The ground-state spin of Fe₁₅ as a ring of 15 with second-neighbour bonds

All 15 sites are Fe³⁺ (s = 5/2). H = Σ J Sᵢ·Sⱼ over 30 bonds (model values, cm⁻¹):
J = 20 on 1–3, 1–14, 2–4, 2–15, 3–5, 4–6, 5–7, 6–8, 7–9, 8–10, 9–11, 10–12, 11–13, 12–14, 13–15
J = 10 on 1–2, 1–15, 2–3, 3–4, 4–5, 5–6, 6–7, 7–8, 8–9, 9–10, 10–11, 11–12, 12–13, 13–14, 14–15
Without diagonalizing, which total spin from 1/2 to 75/2 has the least energy E(S)? M is the total Sᶻ.

Bounds are rounded outwards (lower ones down, upper ones up). Differences and the percentage come from the printed bounds.

Lieb–Mattis fails on the loop 1–2–3–1, with its 3 antiferromagnetic bonds. A best collinear state turns 2, 3, 6, 7, 10, 11, 14 down and frustrates 1–15, 2–3, 4–5, 6–7, 8–9, 10–11, 12–13, 13–15, for an energy −2812.5 + 2×562.5 = −1687.5 and |M| = 5/2. A matrix-product state certifies E(1/2) ≤ −2219.8. Any sector with a lower bound above that is out.

Split H − 97.5M into solvable pieces and their symmetry images, whose minima add up to a lower bound. S(A) sums the spins on the sites A, and a ⊗ b → c gives the sizes of two spins and of their sum. M′ is a piece's own M:
  15 S₁·S₃ − 30M′ is least at 5/2 ⊗ 5/2 → 1: 15×(−7.75) − 30×1 = −146.25 [15 images]
  2.5 S(1,2,3)² − 12.5M′ is least at spin 3/2: 2.5×3.75 − 12.5×(3/2) = −9.375 [15 images]
Bonds in several pieces get their full J: 2×5 = 10 on 1–2; 15 + 5 = 20 on 1–3 (and bonds equivalent by symmetry). The pieces' fields total 2×30 + 3×12.5 = 97.5 on every site. Subtract the squares' s(s+1) terms, 984.375. The sum is −15×146.25 − 15×9.375 − 984.375 = −3318.75, so at M = S, E(S) ≥ −3318.75 + 97.5S. That reaches −2219.8 at S ≈ 11.27, and excludes S ≥ 23/2.

A moment bound minimizes ⟨H⟩ requiring only ⟨O†O⟩ ≥ 0 for spin polynomials O of a given degree (at degree 3, scalars and vectors on connected sites), and that S² acts as S(S+1) in the moments used. Optimality adds two facts about a sector's lowest state: ⟨[H, Sᵢ·Sⱼ×Sₖ]⟩ = 0, and ⟨[O, [H, O]]⟩ ≥ 0 for O = Σ c Sᵢ·Sⱼ. Certified bounds on E(S) (costs are for S = 1/2), with a dash where one wasn't run:
S | multiplets | degree 1 (7 moments, <0.1 s) ≥ | degree 2 (231, 0.4 s) ≥ | + optimality (231, 0.6 s) ≥ | + degree 3 (1185, 4 s) ≥ | trial ≤
1/2 | 6.1×10⁸ | −2702.4 | −2246.2 | −2242.0 | −2228.8 | −2219.8
3/2 | 1.2×10⁹ | −2692.2 | −2236.3 | −2232.0 | −2218.7 | −2203.1
5/2 | 1.7×10⁹ | −2675.4 | −2219.2 | – | – | –
7/2 | 2.1×10⁹ | −2651.7 | −2195.1 | – | – | –
9/2 | 2.3×10⁹ | −2621.4 | −2163.9 | – | – | –
11/2 | 2.5×10⁹ | −2584.3 | −2125.5 | – | – | –
13/2 | 2.5×10⁹ | −2540.4 | −2079.9 | – | – | –
15/2 | 2.5×10⁹ | −2489.8 | −2027.2 | – | – | –
17/2 | 2.3×10⁹ | −2432.4 | −1967.3 | – | – | –
19/2 | 2.1×10⁹ | −2368.3 | −1900.3 | – | – | –
21/2 | 1.8×10⁹ | −2297.5 | −1826.1 | – | – | –
The spins not listed are already excluded.

Degree 1 removes none; degree 2 removes S = 5/2 to 21/2; optimality removes none; degree 3 removes S = 3/2. E(1/2) is enclosed to 9 cm⁻¹ (0.41% of 2219.8). So the ground state has S = 1/2, and not the collinear 5/2. The lowest level of another spin lies between −2219.2 + 2219.8 = 0.6 and −2203.1 + 2228.8 = 25.7 cm⁻¹ higher.

Uncertified, symmetrized ⟨Sᵢ·Sⱼ⟩ at S = 1/2 in the last relaxation (trial state in brackets), for one bond of each symmetry class: −0.73 (−0.72) on 1–2, −7.07 (−7.04) on 1–3.